Ground-state bootstrap of a loop of three Josephson junctions

Superconducting islands 1 and 2 and the ground, 0, are joined by the junctions 1–0 (area 2), 1–2 (flux phase π/2) and 2–0. A junction of the default area, 1, has capacitance C and Josephson energy 2, in units of e²/2C. H = 4nᵀc⁻¹n + V, where c is the capacitance matrix in units of C, nⱼ = −i ∂/∂φⱼ counts Cooper pairs, with no cut-off, and
  V = −4 cos φ₁ − 2 cos φ₂ + 2 sin(φ₁ − φ₂).
Bound the ground energy E₀ on both sides.

Bounds, including derived ones, are rounded outwards (lower ones down, upper ones up). Gaps and growth factors come from the printed numbers.

Here c = [3, −1; −1, 2], so the charging energy is 1.6n₁² + 1.6n₁n₂ + 2.4n₂². For an angle θ, write i[H, θ] = 2κm with [θ, m] = i, and V′ = i[m, V]. The stationarity of m sin tθ is the recursion 2κt⟨m cos tθ m⟩ = ⟨V′ sin tθ⟩ − ½κt³⟨cos tθ⟩. For instance, at t = 1:
  θ = φ₁: κ = 1.6, m = n₁ + 0.5n₂, V′ = 4 sin φ₁ + sin φ₂ + cos(φ₁ − φ₂)
    ⟨m cos θ m⟩ = (20 − 8⟨cos φ₁⟩ + 5⟨sin φ₂⟩ − 20⟨cos 2φ₁⟩ − 5⟨cos(φ₁ + φ₂)⟩ + 5⟨cos(φ₁ − φ₂)⟩ + 5⟨sin(2φ₁ − φ₂)⟩)/32
  θ = φ₁ − φ₂: κ = 2.4, m = (n₁ − 2n₂)/3, V′ = (4 sin φ₁ − 4 sin φ₂ + 6 cos(φ₁ − φ₂))/3
    ⟨m cos θ m⟩ = (10⟨cos φ₁⟩ + 10⟨cos φ₂⟩ − 18⟨cos(φ₁ − φ₂)⟩ − 10⟨cos(2φ₁ − φ₂)⟩ − 10⟨cos(φ₁ − 2φ₂)⟩ + 15⟨sin(2φ₁ − 2φ₂)⟩)/72
  θ = φ₂: κ = 2.4, m = (n₁ + 3n₂)/3, V′ = (4 sin φ₁ + 6 sin φ₂ − 4 cos(φ₁ − φ₂))/3
    ⟨m cos θ m⟩ = (15 − 10⟨sin φ₁⟩ − 18⟨cos φ₂⟩ − 10⟨cos(φ₁ + φ₂)⟩ + 10⟨cos(φ₁ − φ₂)⟩ − 15⟨cos 2φ₂⟩ + 10⟨sin(φ₁ − 2φ₂)⟩)/72

For a real periodic F, H is the local energy ε = (H exp F)/exp F plus a positive form in the operators ∂ⱼ − ∂ⱼF. Take
  F = 0.8 cos φ₁ + 0.5 cos φ₂ − 0.5 sin(φ₁ − φ₂)
  ∂₁F = −0.8 sin φ₁ − 0.5 cos(φ₁ − φ₂)
  ∂₂F = −0.5 sin φ₂ + 0.5 cos(φ₁ − φ₂)
  ε = −1.112 − 2.72 cos φ₁ + 0.4 sin φ₁ − 0.8 cos φ₂ − 0.32 sin φ₂ + 0.512 cos 2φ₁ + 0.32 cos(φ₁ + φ₂) − 0.32 cos(φ₁ − φ₂) + 0.8 sin(φ₁ − φ₂) + 0.3 cos 2φ₂ − 0.32 sin(2φ₁ − φ₂) − 0.4 sin(φ₁ − 2φ₂) − 0.3 cos(2φ₁ − 2φ₂)
A sum of squares proves ε ≥ −4.35, so E₀ ≥ −4.35. With more harmonics,
  F = 1.2 cos φ₁ + 0.03 sin φ₁ + 0.45 cos φ₂ − 0.08 cos 2φ₁ − 0.45 sin(φ₁ − φ₂)
  ε = −1.6592 − 1.7728 cos φ₁ + 0.36432 sin φ₁ − 0.9092 cos φ₂ − 0.432 sin φ₂ + 0.63928 cos 2φ₁ + 0.0576 sin 2φ₁ + 0.432 cos(φ₁ + φ₂) + 0.0684 sin(φ₁ + φ₂) − 0.432 cos(φ₁ − φ₂) + 0.9092 sin(φ₁ − φ₂) + 0.243 cos 2φ₂ − 0.3072 cos 3φ₁ − 0.00768 sin 3φ₁ − 0.0576 cos(2φ₁ + φ₂) + 0.0684 cos(2φ₁ − φ₂) − 0.432 sin(2φ₁ − φ₂) − 0.324 sin(φ₁ − 2φ₂) + 0.02048 cos 4φ₁ + 0.0576 sin(3φ₁ − φ₂) − 0.243 cos(2φ₁ − 2φ₂)
Now ε ≥ −4.06, so E₀ ≥ −4.06.

At level L, an operator O combines products of up to L of V's exponentials, and of up to L − 1 with one nⱼ. Every state has ⟨O†O⟩ ≥ 0, and the ground state is stationary and has ⟨O†[H, O]⟩ ≥ 0 too. The least and greatest ⟨H⟩ that they allow bound E₀, by exactly checked semidefinite duals. The gap is from the lower bound to the best trial energy, relative to the zero-point energy, E₀ − min V ≈ 3.41.

L | operators | lower, from ⟨O†O⟩ alone | lower | upper | gap | seconds
1 | 9 | −4.01 | −3.92 | none | 0.084 | 0.07
2 | 33 | −3.661 | −3.6373 | −2.79 | 0.0014 | 1

Trial states give E₀ ≤ −3.40 (a product state) and E₀ ≤ −3.6324 (all |nⱼ| ≤ 15). With constraints left out at level 2:

restriction | lower | distance from the best trial energy grows by
no exponential multiplies an nⱼ | −3.703 | ×14
only multiples of one term's angle | −3.6405 | ×1.7
no product of two exponentials | −3.675 | ×8.7
no new operator uses φ₁ | −3.671 | ×7.9
no new operator uses φ₁ − φ₂ | −3.651 | ×3.8

The constraints bound other means too. The last two columns are uncertified.

mean of | certified at level 2, with ⟨H⟩ ≤ the trial energy | an optimum of ⟨O†O⟩ ≥ 0 at level 1 | product state
cos φ₁ | [0.7580, 0.7640] | 0.76 | 0.77
sin(φ₁ − φ₂) | [−0.533, −0.513] | −0.54 | −0.37
cos φ₂ | [0.513, 0.533] | 0.54 | 0.54
n₁² | [0.595, 0.616] | 0.49 | 0.54
n₁n₂ | [−0.178, −0.158] | −0.13 | 0 within 10⁻⁴
cos(φ₁ − φ₂) | [0.383, 0.400] | 0.40 | 0.36
n₂² | [0.318, 0.354] | 0.26 | 0.27

With a flux phase of 0 on junction 1–2 instead, level 2 and a trial state put E₀ in [−4.2934, −4.2866], lower by at least 0.649. With a flux phase of π on junction 1–2 instead, level 2 and a trial state put E₀ in [−2.5100, −2.5069], higher by at least 1.12. Second-order perturbation theory gives −6.67, which is provably too low. The harmonic approximation min V + ½Σω, with min V ≈ −7.041 and ω ≈ 3.59, 3.85, gives −3.321, which is provably too high.